Is there a bond in the 4fφu state of an electron and the charges 0.8 and 0.8?

An electron in ℝ³ has H = −½Δ − 0.8/r_A − 0.8/r_B in atomic units, with A and B fixed R apart. In ξ = (r_A+r_B)/R and η = (r_B−r_A)/R, the level that becomes 4f in the united atom, 4fφu, has axial angular momentum m = 3, no node in ξ and no node in η. With its energy E(R), does W = E + 0.64/R have a well, or dip under its limit at infinite R?

Bounds are rounded outwards (lower ones down, upper ones up), with the well's depth and R²E rounded down, and distances after "good to" up. The percentage comes from the printed numbers.

At large R, 4fφu becomes the symmetric pair of n = 4 parabolic states with n₁ = 0, n₂ = 0, at −1/50. There W ≈ −1/50 − 4/(25R) + 150/R³ (uncertified), which attracts at long range through the charges 0.8 and −0.2 of the fragments.

With E = −2p²/R², 2r_Ar_B(H−E) is the sum of X = −∂(ξ²−1)∂ + 9/(ξ²−1) + p²(ξ²−1) − 1.6Rξ on ξ > 1 and Y = −∂(1−η²)∂ + 9/(1−η²) + p²(1−η²) on |η| < 1. X's lowest eigenvalue α and Y's lowest β grow with p and cancel at the level, so 4fφu lies above a trial energy exactly when α + β > 0 there. On Laguerre and Legendre series, X and Y are diagonal plus a sum of squares. Dropping the squares beyond a cut gives exact floors under α and β, and zeroing the coefficients beyond it gives ceilings.
An uncertified scan of the curve suggests three distances, and their energies the trial value W = −0.0245, where p² = 0.32R + 0.01225R²:
R = 20, p² ≈ 11.300: α ≥ −21.0 and β ≥ 21.8, so α + β ≥ 0.8.
R = 30, p² ≈ 20.625: α ≤ −29.99 and β ≤ 29.76, so α + β ≤ −0.23.
R = 40, p² ≈ 32.400: α ≥ −38.3 and β ≥ 39.0, so α + β ≥ 0.7.
So W is under −0.0245 at 30 but above it at 20 and 40, and has a minimum between. Shorter cuts at N Laguerre and L Legendre terms of the right parity show how many that takes:
N | L | W(20) ≥ | W(30) ≤ | W(40) ≥ | well? | time
2 | 2 | −0.02336 | −0.02465 | −0.03551 | undecided | 8 ms
2 | 3 | −0.02319 | −0.02466 | −0.02430 | yes | 7 ms
3 | 4 | −0.02299 | −0.02471 | −0.02401 | yes | 7 ms

Closer triples narrow it. W(30) is at least 8.9×10⁻⁶ under W(28) and 6.8×10⁻⁵ under W(32). W(29.2) is at least 3.0×10⁻⁷ under W(29) and 5.8×10⁻⁷ under W(29.4). W(29.16) is at least 7.3×10⁻⁹ under W(29.14) and 1.5×10⁻⁹ under W(29.18). So a minimum lies within 0.02 of 29.16, where W ≤ −0.02472.

Here are more enclosures along 4fφu. The kinetic energy T, and W's slope, which the virial theorem gives as −(W+T)/R from unrounded values, are uncertified.
R | E | W + 1/50 | T | slope
17 | [−0.05844, −0.05843] | [−0.00080, −0.00078] | 0.0377 | −0.00099
23 | [−0.05193, −0.05192] | [−0.00411, −0.00409] | 0.0298 | −0.00025
30 | [−0.04606, −0.04605] | [−0.00473, −0.00471] | 0.0242 | 1.7×10⁻⁵
36 | [−0.04216, −0.04215] | [−0.00439, −0.00437] | 0.0213 | 8.5×10⁻⁵
47 | [−0.03696, −0.03695] | [−0.00335, −0.00333] | 0.0192 | 8.8×10⁻⁵
73 | [−0.03077, −0.03076] | [−0.00201, −0.00199] | 0.0201 | 2.6×10⁻⁵
100 | [−0.02791, −0.02790] | [−0.00151, −0.00150] | 0.0201 | 1.4×10⁻⁵

To cover the gaps between these points, note that the product RE falls as R grows, with slope −T. So a floor under E at R keeps W ≥ −0.029 inwards as far as (RE + 0.64)/(−0.029):
E(100) ≥ −0.028 gives RW ≥ −2.16, good to 75.
E(75) ≥ −0.0305 gives RW ≥ −1.6475, good to 57.
E(57) ≥ −0.0339 gives RW ≥ −1.2923, good to 45.
E(45) ≥ −0.0378 gives RW ≥ −1.061, good to 36.6.
E(36.6) ≥ −0.0419 gives RW ≥ −0.89354, good to 30.9.
E(30.9) ≥ −0.0455 gives RW ≥ −0.76595, good to 26.5.
E(26.5) ≥ −0.0488 gives RW ≥ −0.6532, good to 22.6.
E(22.6) ≥ −0.0524 gives RW ≥ −0.54424, good to 18.8.
E(18.8) ≥ −0.0564 gives RW ≥ −0.42032, good to 14.5.
E(14.5) ≥ −0.0617 gives RW ≥ −0.25465, good to 8.8.
E(8.8) ≥ −0.0701 gives RW ≥ 0.02312, good to 0.
That is 11 steps. W ≥ −0.0255 takes 30 steps (0.2 s). W ≥ −0.02485 takes 77 steps (0.4 s).

As the lowest level of its symmetry, 4fφu also has a concave R²E, since in lengths scaled by R it is the minimum of expectation values that are linear in R. So its chords are floors. W ≥ −0.0255 takes 6 chords, among them (coefficients rounded)
5 to 10: R²E from −1.896 to −6.816, so W ≥ 3.024/R² − 0.344/R ≥ −0.00416
10 to 20: R²E from −6.816 to −22, so W ≥ 8.368/R² − 0.8784/R ≥ −0.02306
20 to 30: R²E from −22 to −41.45, so W ≥ 16.9/R² − 1.305/R ≥ −0.02520
30 to 50: R²E from −41.45 to −89.73, so W ≥ 30.97/R² − 1.774/R ≥ −0.02541
50 to 100: R²E from −89.73 to −279.03, so W ≥ 99.57/R² − 3.146/R ≥ −0.02486
The closer floor −0.02474 takes 14 chords.

So the least W for R ≤ 100 is in [−0.02474, −0.02472], a gap of 0.42% of the depth 0.00472 that comes next. 4fφu is bound by at least 0.00472 hartree (0.12 eV) against −1/50. Multiplying both charges by t, at R/t, multiplies E by t² and the repulsion by t³, so it stays bound for t < 1 + 0.00472×29.16/0.64, which is at least 1.21.